Young-diagram inequalities for an SU(3) strip with four sites, one triangle and one pendant site per cell

For each n ∈ ℤ, the sites aₙ, bₙ, cₙ and dₙ have three states (colours), P swaps two sites, and

H = Σₙ [P(aₙ, bₙ) + P(aₙ, dₙ) + P(dₙ, aₙ₊₁) + P(aₙ, aₙ₊₁) + P(bₙ, cₙ)].

Bound the ground-state energy per cell, e, in exact rationals.

Bounds and percentage ranges are rounded outwards (lower ends down, upper ends up), but values after ≈ are rounded to the nearest. The gap and percentages come from the printed bounds.

Averaged over n, let x = ⟨P(aₙ, bₙ)⟩, y = ⟨P(aₙ, dₙ) + P(dₙ, aₙ₊₁)⟩/2, z = ⟨P(aₙ, aₙ₊₁)⟩ and u = ⟨P(bₙ, cₙ)⟩, so that e = x + 2y + z + u. A block here is two groups of sites, with one coupling inside each and one between them. The sum P(A) of all swaps in a group equals Σ(column − row) over the boxes of its Young diagram, which has at most three rows and is written by row lengths. The swaps across are P(A; B) = P(A ∪ B) − P(A) − P(B), and α⊗β → γ gives the diagrams of A, B and A ∪ B. A block's lowest level, averaged over its images under the lattice's symmetries, is a linear inequality on the means, and a linear program combines these.

Single bonds give x ≥ −1, y ≥ −1, z ≥ −1 and u ≥ −1, so e ≥ −1 − 2 − 1 − 1 = −5. Such blocks of three gain nothing in x, y, z and u alone.

Blocks of four sites:
- P(d₁, b₂, d₂; a₂) is least for [21]⊗[1] → [211], at −2 − 0 = −2, so x + 2y ≥ −2 (the last optimum had −3).
- P(b₁, d₁, a₂; a₁) is least for [21]⊗[1] → [211], at −2 − 0 = −2, so x + y + z ≥ −2 (was −3).
- P(d₁, d₂, a₃; a₂) is least for [21]⊗[1] → [211], at −2 − 0 = −2, so 2y + z ≥ −2 (was −3).
Then e = (1/3)(x + 2y) + (2/3)(x + y + z) + (1/3)(2y + z) + u ≥ −2/3 − 4/3 − 2/3 − 1 = −11/3 ≈ −3.6667. An optimal point is x = −2/3, y = −2/3, z = −2/3, u = −1.

Blocks of five sites:
- P(d₁, b₂, d₂, a₃; a₂) is least for [22]⊗[1] → [221], at −2 − 0 = −2, tied with [31]⊗[1] → [311], so x + 2y + z ≥ −2 (was −8/3).
Then e = (x + 2y + z) + u ≥ −2 − 1 = −3. An optimal point is x = −1, y = −1/2, z = 0, u = −1. Such blocks of six gain nothing in x, y, z and u alone.

Bring in the uncoupled p = ⟨P(cₙ, dₙ) + P(dₙ, cₙ₊₁)⟩/2, q = ⟨P(aₙ, cₙ)⟩, r = ⟨P(bₙ, dₙ) + P(dₙ, bₙ₊₁)⟩/2 and t = ⟨P(dₙ, dₙ₊₁)⟩, which must cancel in the end:
- P(a₁, d₁, b₂, d₂, a₃; a₂) is least for [32]⊗[1] → [321], at 0 − 2 = −2, tied with [41]⊗[1] → [411], so x + 2y + 2z ≥ −2.
- 3P(d₁, c₂, d₂; a₂, b₂) + P(d₁, c₂, d₂) + 3P(a₂, b₂) is least for [21]⊗[11] → [221], at 3(−2 − 0 + 1) + 0 + 3×(−1) = −6, tied with [21]⊗[2] → [221] and [3]⊗[11] → [311], so 3x + 6y + 3u + 2p + 3q + 6r + t ≥ −6.
- 3P(d₁, b₂, d₂; a₂) − P(d₁, b₂, d₂) is least for [21]⊗[1] → [211], at 3(−2 − 0) − 0 = −6, tied with [3]⊗[1] → [31], so 3x + 6y − 2r − t ≥ −6.
- 2P(a₁, c₁; b₁) − P(a₁, c₁) is least for [11]⊗[1] → [111], at 2(−3 + 1) − (−1) = −3, tied with [2]⊗[1] → [21], so 2x + 2u − q ≥ −3.
- 2P(a₁, a₂; d₁) − P(a₁, a₂) is least for [11]⊗[1] → [111], at 2(−3 + 1) − (−1) = −3, tied with [2]⊗[1] → [21], so 4y − z ≥ −3.
- −3P(d₁, a₂, d₂; c₂) + P(d₁, a₂, d₂) is least for [111]⊗[1] → [211], at −3(−2 + 3) + (−3) = −6, tied with [21]⊗[1] → [31] and [3]⊗[1] → [4], so 2y − 6p − 3q + t ≥ −6.
- P(d₁, a₂, a₃, d₃; d₂) is least for [22]⊗[1] → [221], at −2 − 0 = −2, tied with [31]⊗[1] → [311], so y + t ≥ −1.
Then e = (209/401)(x + 2y + 2z) + (12/401)(3x + 6y + 3u + 2p + 3q + 6r + t) + (36/401)(3x + 6y − 2r − t) + (24/401)(2x + 2u − q) + (17/401)(4y − z) + (4/401)(2y − 6p − 3q + t) + (20/401)(y + t) + (317/401)u ≥ −418/401 − 72/401 − 216/401 − 72/401 − 51/401 − 24/401 − 20/401 − 317/401 = −1190/401 ≈ −2.9676. An optimal point is x = −168/401, y = −304/401, z = −13/401, u = −1, p = 251/401, q = 65/401, r = 175/802, t = −97/401.

All two-group blocks of up to six among nine consecutive sites (ordered a₁, b₁, c₁, d₁, a₂, …), with 23 unknowns, give e ≥ −833/282 ≈ −2.9539 from 9 inequalities, a separate certificate that is not printed. The uncoupled p, q, r and t were picked with hindsight, by trying subsets of the means in this program's certificate.

From above, take products of antisymmetrized blocks. A swap is −1 inside one, and between blocks its mean is the chance of equal colours. Periods of 1, 2 and 3 cells were searched.
- Single sites, repeated every two cells: give colour 1 to a₁, c₁, b₂, colour 2 to b₁, d₁, c₂, d₂ and colour 3 to a₂. Then x = 0, y = 0, z = 0 and u = 0, so e ≤ 0.
- Pairs, repeated every three cells: antisymmetrize b₁c₁ in colours {1, 2}, d₁a₂ in colours {1, 2}, b₂c₂ in colours {1, 3}, a₃d₃ in colours {1, 2} and b₃c₃ in colours {1, 3}; give colour 3 to a₁, d₂. Then x = (0 + 2×1/4)/3 = 1/6, y = (−2×1 + 4×0)/6 = −1/3, z = (2×0 + 1/2)/3 = 1/6 and u = −1, so e ≤ −4/3 ≈ −1.3333.
- Up to three sites, repeated every three cells: antisymmetrize a₁d₁a₂ in a singlet, b₁c₁ in colours {1, 2}, b₂c₂ in colours {1, 2}, d₂a₃d₃ in a singlet and b₃c₃ in colours {1, 2}. Then x = 1/3, y = (−4×1 + 2×1/3)/6 = −5/9, z = (−1 + 2×1/3)/3 = −1/9 and u = −1, so e ≤ −17/9 ≈ −1.8889.

Numerically, weighted clusters of 9 sites certify e ≥ −2.653 (0.8 s for the best cluster tried), and a matrix-product state of bond dimension 32 certifies e ≤ −2.501 (3 s). The gap between the rational bounds −833/282 (from all two-group blocks) and −17/9 is 1.07, about 26% of the best upper bound's depth below the infinite-temperature energy of 5/3. By the numerical bounds, the rational lower bound's own error is 28 to 43% of that gap.

The matrix-product state has x = −0.2654, y = −0.5635, z = −0.1544, u = −0.9545, p = 0.4463, q = 0.1238, r = 0.4365 and t = 0.1964 (uncertified). Its excess over −1190/401, which includes its own error, is the sum of each inequality's slack times its multiplier:

inequality | slack | multiplier | product
x + 2y + 2z ≥ −2 | 0.2988 | 209/401 | 0.1557
3x + 6y + 3u + 2p + 3q + 6r + t ≥ −6 | 3.0387 | 12/401 | 0.0909
3x + 6y − 2r − t ≥ −6 | 0.7534 | 36/401 | 0.0676
2x + 2u − q ≥ −3 | 0.4364 | 24/401 | 0.0261
4y − z ≥ −3 | 0.9004 | 17/401 | 0.0382
2y − 6p − 3q + t ≥ −6 | 2.0202 | 4/401 | 0.0202
y + t ≥ −1 | 0.6329 | 20/401 | 0.0316
u ≥ −1 | 0.0455 | 317/401 | 0.0360

These products, from the rounded means, add up to 0.4663.